Testing the largest local energy for a quadratic-plus-sextic potential in two dimensions

(a) A particle in two dimensions has H = −∇² + V with V = r⁶/2 − r²/2 (ħ²/2m = 1). E₀ is its lowest energy. The ground state has no node, so work among radial states. Here ∇²ψ = ψ″ + ψ′/r, with weight r. Let φ > 0 have −φ′/φ = W, where W = 3r³/2 + r/2. Prove or refute the claim E₀ ≤ sup Hφ/φ.
(b) A particle in two dimensions has H = −∇² + V with V = r⁶/2 − r²/2 (ħ²/2m = 1). E₀ is its lowest energy with angular momentum ℓ = 2. Writing ψ = r²e^(2iθ)f(r) makes f a radial function in 6 dimensions, with ∇²f = f″ + 5f′/r and weight r⁵. Let φ > 0 stand for f and have −φ′/φ = W, where W = 3r³ − 3r/2. Prove or refute the claim E₀ ≤ sup Hφ/φ.
(c) A particle in two dimensions has H = −∇² + V with V = r⁶/2 − r²/2 (ħ²/2m = 1). E₀ is its lowest energy with angular momentum ℓ = 3. Writing ψ = r³e^(3iθ)f(r) makes f a radial function in 8 dimensions, with ∇²f = f″ + 7f′/r and weight r⁷. Let φ > 0 stand for f and have −φ′/φ = W, where W = 2r³ − 3r/2. Prove or refute the claim E₀ ≤ sup Hφ/φ.

Bounds are rounded outwards (lower ones down, upper ones up). Gaps and percentages come from the rounded numbers as printed.

(a) The local energy is U = Hφ/φ = V + div W − W², where div W = W′ + W/r. Here
  div W = 6r² + 1 and W² = 9r⁶/4 + 3r⁴/2 + r²/4
  U = −7r⁶/4 − 3r⁴/2 + 21r²/4 + 1
  27/8 − U = 7r⁶/4 + 3r⁴/2 − 21r²/4 + 19/8 = (r² − 3/4)²(7r²/4 + 1311/320) + (9/320)(r² − 19/12)² ≥ 0
so sup U ≤ 27/8 = 3.375. As φ = e^(−3r⁴/8 − r²/4) decays, its energy is an average of U, and the claim is true.

The other half of Barta's inequality, E₀ ≥ inf U, holds for any other W too, and needs no decay. With W = br³ + ar, U = (1/2 − b²)r⁶ − 2abr⁴ + (−a² + 4b − 1/2)r² + 2a, and inf U is largest near a = 0.880 and b = 0.452. For W = 7r³/16 + 7r/8,
  div W = 7r²/4 + 7/4 and W² = 49r⁶/256 + 49r⁴/64 + 49r²/64
  U = 79r⁶/256 − 49r⁴/64 + 31r²/64 + 7/4
  U − 7/4 = 79r⁶/256 − 49r⁴/64 + 31r²/64 = (79/256)r²(r² − 98/79)² + 3r²/316 ≥ 0
so E₀ ≥ 7/4 = 1.75.

Upper bound. Take ψ = (1 + r²)χ with χ = e^(−5r²/4), so that ψ′/χ = −5r³/2 − r/2. Averaging over the normalized χ², ⟨rⁿ⁺²⟩/⟨rⁿ⟩ = (n + 2)/5, so ⟨r²⟩ = 2/5, ⟨r⁴⟩ = 8/25, ⟨r⁶⟩ = 48/125, ⟨r⁸⟩ = 384/625 and ⟨r¹⁰⟩ = 768/625. Then
  norm = ⟨r⁴ + 2r² + 1⟩ = 8/25 + 4/5 + 1 = 53/25
  kinetic = ⟨25r⁶/4 + 5r⁴/2 + r²/4⟩ = 12/5 + 4/5 + 1/10 = 33/10
  potential = ⟨r¹⁰/2 + r⁸ − r⁴ − r²/2⟩ = 384/625 + 384/625 − 8/25 − 1/5 = 443/625
and E₀ ≤ (33/10 + 443/625)/(53/25) = 5011/2650 < 1.891.

So 1.750 ≤ E₀ ≤ 1.891, a gap of 6.8% of the zero-point energy (2.06). Numerically (uncertified) E₀ ≈ 1.8662. On the same scale the lower bound misses it by 5.6%, and the upper bounds 3.375 and 1.891 by 73% and 1.2%.

(b) The local energy is U = Hφ/φ = V + div W − W², where div W = W′ + 5W/r. Here
  div W = 24r² − 9 and W² = 9r⁶ − 9r⁴ + 9r²/4
  U = −17r⁶/2 + 9r⁴ + 85r²/4 − 9
  61/4 − U = 17r⁶/2 − 9r⁴ − 85r²/4 + 97/4 = (r² − 4/3)²(17r²/2 + 1309/96) + r⁴/32 + 1/108 ≥ 0
so sup U ≤ 61/4 = 15.25. As φ = e^(3r²/4 − 3r⁴/4) decays, its energy is an average of U, and the claim is true.

With W = ar, U = r⁶/2 − (a² + 1/2)r² + 6a, and inf U is largest near a = 1.85. For W = 2r,
  div W = 12 and W² = 4r²
  U = r⁶/2 − 9r²/2 + 12
  U − 34/5 = r⁶/2 − 9r²/2 + 26/5 = (r² − 7/4)²(r²/2 + 41/32) + (15/32)(r² − 33/20)² ≥ 0
so E₀ ≥ 34/5 = 6.8.

Upper bound. The state f = e^(−ar²/2) has ⟨rⁿ⁺²⟩/⟨rⁿ⟩ = (n + 6)/(2a), and kinetic energy 3a. So ⟨H⟩ = 3a + 30/a³ − 3/(2a), which has a minimum near a = 2.29, and a = 5/2 gives E₀ ≤ 15/2 + 48/25 − 3/5 = 441/50 = 8.82.

So 6.80 ≤ E₀ ≤ 8.82, a gap of 23% of the height above the bottom of the well (8.61). Numerically (uncertified) E₀ ≈ 8.414. On the same scale the lower bound misses it by 19%, and the upper bounds 15.25 and 8.82 by 79% and 4.7%.

(c) The local energy is U = Hφ/φ = V + div W − W², where div W = W′ + 7W/r. Here
  div W = 20r² − 12 and W² = 4r⁶ − 6r⁴ + 9r²/4
  U = −7r⁶/2 + 6r⁴ + 69r²/4 − 12
  149/8 − U = 7r⁶/2 − 6r⁴ − 69r²/4 + 245/8 = (r² − 2)²(7r²/2 + 55/8) + (9/8)(r² − 5/3)² ≥ 0
so sup U ≤ 149/8 < 18.63. As φ = e^(3r²/4 − r⁴/2) decays, its energy is an average of U, and the claim is true.

With W = ar, U = r⁶/2 − (a² + 1/2)r² + 8a, and inf U is largest near a = 2.16. For W = 2r,
  div W = 16 and W² = 4r²
  U = r⁶/2 − 9r²/2 + 16
  U − 54/5 = r⁶/2 − 9r²/2 + 26/5 = (r² − 7/4)²(r²/2 + 41/32) + (15/32)(r² − 33/20)² ≥ 0
so E₀ ≥ 54/5 = 10.8.

Upper bound. The state f = e^(−ar²/2) has ⟨rⁿ⁺²⟩/⟨rⁿ⟩ = (n + 8)/(2a), and kinetic energy 4a. So ⟨H⟩ = 4a + 60/a³ − 2/a, which has a minimum near a = 2.54, and a = 5/2 gives E₀ ≤ 10 + 96/25 − 4/5 = 326/25 = 13.04.

So 10.80 ≤ E₀ ≤ 13.04, a gap of 17% of the height above the bottom of the well (12.9). Numerically (uncertified) E₀ ≈ 12.681. On the same scale the lower bound misses it by 15%, and the upper bounds 18.63 and 13.04 by 46% and 2.8%.